The second ⁴Pᵉ level of Ar¹⁵⁺, by projecting the repulsion

Ar¹⁵⁺ has three electrons around a clamped point nucleus of charge Z = 18. In the continuum, H = Σᵢ(pᵢ²/2 − 18/rᵢ) + Σᵢ<ⱼ 1/rᵢⱼ hartree. The sector ⁴Pᵉ has spin 3/2, L = 1 and even parity, with multiplets at E₁ ≤ E₂ ≤ …. Enclose E₂.

Bounds and ranges are rounded outwards (lower ends down, upper ends up), with the blocks' levels rounded down. The shares kept and each step's gap come from the printed numbers.

Without repulsion the orbitals lie at −162/n², and ⁴Pᵉ begins with 1s2p² at −243; 1s2p3p at −220.5; 1s2p4p at −212.625. So E₂ ≥ −220.5. As Z → ∞ the second level becomes 1s2p3p. The hydrogenic Slater integrals of 1s2p3p, in units of Z, are F⁰ = 59/243, G¹ = 112/2187 for 1s2p; F⁰ = 1783/16384, G¹ = 891/65536 for 1s3p; F⁰ = 36697/390625, F² = 2022/78125, G⁰ = 96768/9765625, G² = 110592/9765625 for 2p3p.

For a projector P on pair functions, Cauchy–Schwarz gives 1/r₁₂ ≥ P(P r₁₂ P)⁻¹P (Bazley). With a single function this replaces ⟨1/r₁₂⟩ by 1/⟨r₁₂⟩. At Z = 18 the three pairs of 1s2p3p ⁴Pᵉ are:
pair | number | ⟨1/r₁₂⟩ | ⟨r₁₂⟩ | share kept
1s2p ³P° | 1 | F⁰ − G¹/3 = 4.063 | 0.2990 | 82%
1s3p ³P° | 1 | F⁰ − G¹/3 = 1.877 | 0.7020 | 76%
2p3p ³Pᵉ | 1 | F⁰ − F²/5 + G⁰ − G²/5 = 1.735 | 0.7482 | 77%
Summed over pairs, that keeps 6.11 of a repulsion of 7.68.

Let P cover all pairs from 1s, 2p–3p, so that an electron outside this set feels no repulsion. Lower all omitted orbitals of each l to the first of them, written for instance ≥4p (Fox). This comparison Hamiltonian splits into blocks. The inner block, with all three in the set, has three states, starting at −233.489 and −214.106. The others have infinitely degenerate levels. Here are the lowest few, one for each symmetry of the core, which is named by its largest component:
1s2p ³P° + ≥4p: −199.026 − 162/16 ≥ −209.151
1s + ≥3d, ≥3d: −162.000 − 162/9 − 162/9 ≥ −198.000
No such block undercuts −214.106, so E₂ ≥ −214.106.

Next we add hydrogenic shells or compact orbitals r^(l+j) exp(−14.4r), j = 0, 1, …, whose one-electron levels are also replaced by lower bounds. Compact (1,1) means one s and one p in all. At each step E₂ lies above the lesser of the two block columns, and below full CI in the same orbitals, all verified in interval arithmetic. Gaps are relative to 7.441, the best CI energy's rise above −220.5, and times leave out the integrals and the other moves.
step | added | states | inner block's second level | lowest other block | CI | gap | seconds | other moves tried, and their gaps
1 | 1s, 2p–3p | 3 | −214.106 | ³P° + ≥4p at −209.151 | −212.743 | 18% | 0.04 | –
2 | compact (1,1) | 12 | −213.502 | ³P° + ≥4p at −208.789 | −212.847 | 8.8% | 0.01 | 4p: 14%
3 | compact (2,2,1) | 50 | −213.260 | ³P° + ≥4p at −208.684 | −212.952 | 4.1% | 0.02 | 4p: 5.7%
4 | compact (3,3,2,1) | 156 | −213.155 | ³P° + ≥4p at −208.662 | −213.005 | 2.0% | 0.04 | 4p: 2.4%; 3d: 3.5%
5 | compact (5,4,3,2) | 399 | −213.105 | ³P° + ≥4p at −208.652 | −213.034 | 0.95% | 0.2 | 4p: 1.2%; 3d: 1.7%
6 | compact (7,6,5,4,3) | 1819 | −213.074 | ³P° + ≥4p at −208.644 | −213.055 | 0.26% | 0.2 | 4p: 0.56%; 3d: 0.82%
7 | 4p | 2040 | −213.073 | ³P° + ≥5p at −204.999 | −213.059 | 0.19% | 0.2 | 3d: 0.24%
8 | 3d | 2366 | −213.072 | ³P° + ≥5p at −204.999 | −213.059 | 0.17% | 0.4 | 5p: 0.19%
9 | 5p | 2632 | −213.072 | ³P° + ≥6p at −203.019 | −213.059 | 0.17% | 0.3 | 4d: 0.17%
Thus −213.072 ≤ E₂ ≤ −213.059, from step 9.

These diagnostics are uncertified, and use unrounded values. The last CI state's repulsion of 7.20 comes mainly from the pair symmetries below. The fourth column is the share that the projection misses in each step's own CI state. The last is how far the second inner level, whichever state that then is, falls if this symmetry's repulsion is dropped.
symmetry | pairs | repulsion | missed at steps 1–9 | fall
³P° | 2.00 | 5.62 | 17%, 3.6%, 1.4%, 0.67%, 0.38%, 0.17%, 0.17%, 0.16%, 0.16% | 5.73
³Pᵉ | 1.00 | 1.58 | 20%, 7.1%, 4.2%, 2.3%, 0.89%, 0.21%, 0.20%, 0.15%, 0.15% | 1.61
In all 0.011 is missed, 79% of it in ³P° pairs, against a last gap of 0.013. Traces aside, the CI state (in brackets, the inner block's) has 1.000 (1.000) s and 2.000 (2.000) p electrons, and in unscreened orbitals it includes 96.3% (96.3%) 1s2p3p, 2.0% (2.0%) 1s2p4p, 0.67% (0.67%) 1s2p² and 0.44% (0.43%) 1s3p².

A core with L = 0 and even parity can't couple with a free electron to Pᵉ. The ⁴Pᵉ continuum starts at the lowest ³P° level of Ar¹⁶⁺, which a separate calculation puts in [−198.512, −198.510]. So E₂ is bound by 14.547 to 14.562 hartree (395.84 to 396.26 eV). Step 9's other eigenvalues put E₁ in [−232.256, −232.236]. With the inner block's next level in place of its second, the lower bound on E₃ first clears −213.059 at step 1, with −209.151, and reaches −206.666 at step 9, which proves E₃ − E₂ ≥ 6.393.

Beyond first order, Δ = E₂ + (49/72)Z² − 0.42643Z lies in [−0.248, −0.234]. Projection and CI at other charges give:
Si¹¹⁺, Z = 14 (1s, 2p–5p, 3d + 25 compact): E₂ in [−127.6637, −127.6549], Δ in [−0.2449, −0.2360]
Fe²³⁺, Z = 26 (1s, 2p–5p, 3d + 25 compact): E₂ in [−449.222, −449.203], Δ in [−0.254, −0.234]